The one-dimensional soft-Coulomb model of [Be–H]⁺

Four electrons on a continuous line repel by w(r) = 1/√(r² + 0.5625), in atomic units. Fixed nuclei of charges 4 and 1 at x = −2 and 2 attract each with v(x) = −4/√((x + 2)² + 0.5625) − 1/√((x − 2)² + 0.5625). E is the lowest singlet. Nuclear repulsion is not included.

Bounds, including those on v, orbital energies and Onsager's cost, are rounded outwards (lower ones down, upper ones up). Gaps and the percentage recovered come from the printed numbers.

Cutting the line at ±11 with Neumann conditions can only lower E, and v ≥ −0.520 outside. With one, two, three or four electrons out there, their repulsion dropped and the rest bounded as below, the energy is at least −9.181 − 0.520 = −9.701, −7.767 − 2 × 0.520 = −8.807, −4.403 − 3 × 0.520 = −5.963 or −4 × 0.520 = −2.080. So a lower bound for |x| < 11 holds on the whole line, up to −9.701.

At the nuclei, v(−2) = −16/3 − 1/√16.5625 = −5.579 and v(2) = −4/√16.5625 − 4/3 = −2.316. Inside the cuts, orbitals 1 to 5 have energies of at least −4.403, −2.694, −2.000, −1.676, −1.234. Dropping w gives E ≥ −2 × 4.403 − 2 × 2.694 = −14.194.

Onsager: w is positive definite, so the four electrons with countercharges 2.3 and 0.6 at −2 and 2 have energy ≥ 0, self-terms included. In place of their repulsion, v becomes −1.7/√((x + 2)² + 0.5625) − 0.4/√((x − 2)² + 0.5625), at a cost of ½(4 + 2.3² + 0.6²)w(0) + 1.38w(4) ≤ 6.773. The new levels inside the cuts give E ≥ −2 × 1.681 − 2 × 0.862 − 6.773 = −11.859, recovering 57% of w's effect (about 4.09).

A preliminary trial state gives E ≤ −10.09. Bazley's inequality w ≥ P[P(w + c)⁻¹P]⁻¹P − c holds for any projection P and shift c > 0. If P keeps the orbital products with energy under the cutoff −10.09 + 6c, all others stay at or above −10.09, and a finite matrix gives the bound. Projected singly, the pairs in the orbitals (1,1,2,2), even or odd under exchange, would trade means for harmonic means:
pair | number | ⟨w⟩ | 1/⟨1/(w + 0.05)⟩ − 0.05
(1,1) even | 1 | 1.057 | 0.990
(1,2) odd | 3 | 0.815 − 0.119 ≈ 0.696 | 0.630
(1,2) even | 1 | 0.815 + 0.119 ≈ 0.934 | 0.824
(2,2) even | 1 | 0.770 | 0.615
First order is about −14.194 + 1.057 + 3 × 0.696 + 0.934 + 0.770 ≈ −9.345. The cutoff −9.79 keeps 90 singlets and gives −10.153. The best trial state's main configurations in the first eight orbitals have these uncertified weights.
orbitals | energy | in that matrix's lowest state | in the best trial state
(1,1,2,3) | −2 × 4.403 − 2.694 − 2.000 = −13.500 | 0.4907 | 0.4934
(1,1,2,4) | −2 × 4.403 − 2.694 − 1.676 = −13.176 | 0.3081 | 0.2982
(1,1,2,2) | −2 × 4.403 − 2 × 2.694 = −14.194 | 0.1096 | 0.1105
(1,1,3,4) | −2 × 4.403 − 2.000 − 1.676 = −12.482 | 0.0233 | 0.0250
(1,1,2,5) | −2 × 4.403 − 2.694 − 1.234 = −12.734 | 0.0146 | 0.0129
(1,1,3,5) | −2 × 4.403 − 2.000 − 1.234 = −12.040 | 0.0102 | 0.0110
(1,1,4,4) | −2 × 4.403 − 2 × 1.676 = −12.158 | 0.0088 | 0.0088
all others | – | 0.0347 | 0.0402

Rayleigh–Ritz with walls at ±11 gives upper bounds, and gaps are relative to w's effect, 4.09.
c | cutoff | Neumann states | lower | upper | gap | time
0.05 | −9.79 | 90 | −10.153 | −10.094 | 1.4% | 80 ms
0.3 | −8.29 | 257 | −10.120 | −10.098 | 0.54% | 0.14 s
0.7 | −5.89 | 1102 | −10.1063 | −10.1000 | 0.15% | 0.80 s
With fewer states, Neumann cuts at ±4 give −10.237 inside but only −11.860 outside, and walls there give −9.929. Neumann cuts at ±7 give −10.111 inside and −10.083 outside, and walls there give −10.098. Altogether −10.1063 ≤ E ≤ −10.1000.

Moving the two nuclei gives:
distance | nuclear repulsion | that plus E
3 | 4w(3) = 1.2935 | [−9.180, −9.169]
3.5 | 4w(3.5) = 1.1175 | [−9.150, −9.138]
4 | 4w(4) = 0.98287 | [−9.1235, −9.1171]
4.5 | 4w(4.5) = 0.8768 | [−9.116, −9.104]
5.5 | 4w(5.5) = 0.7206 | [−9.117, −9.093]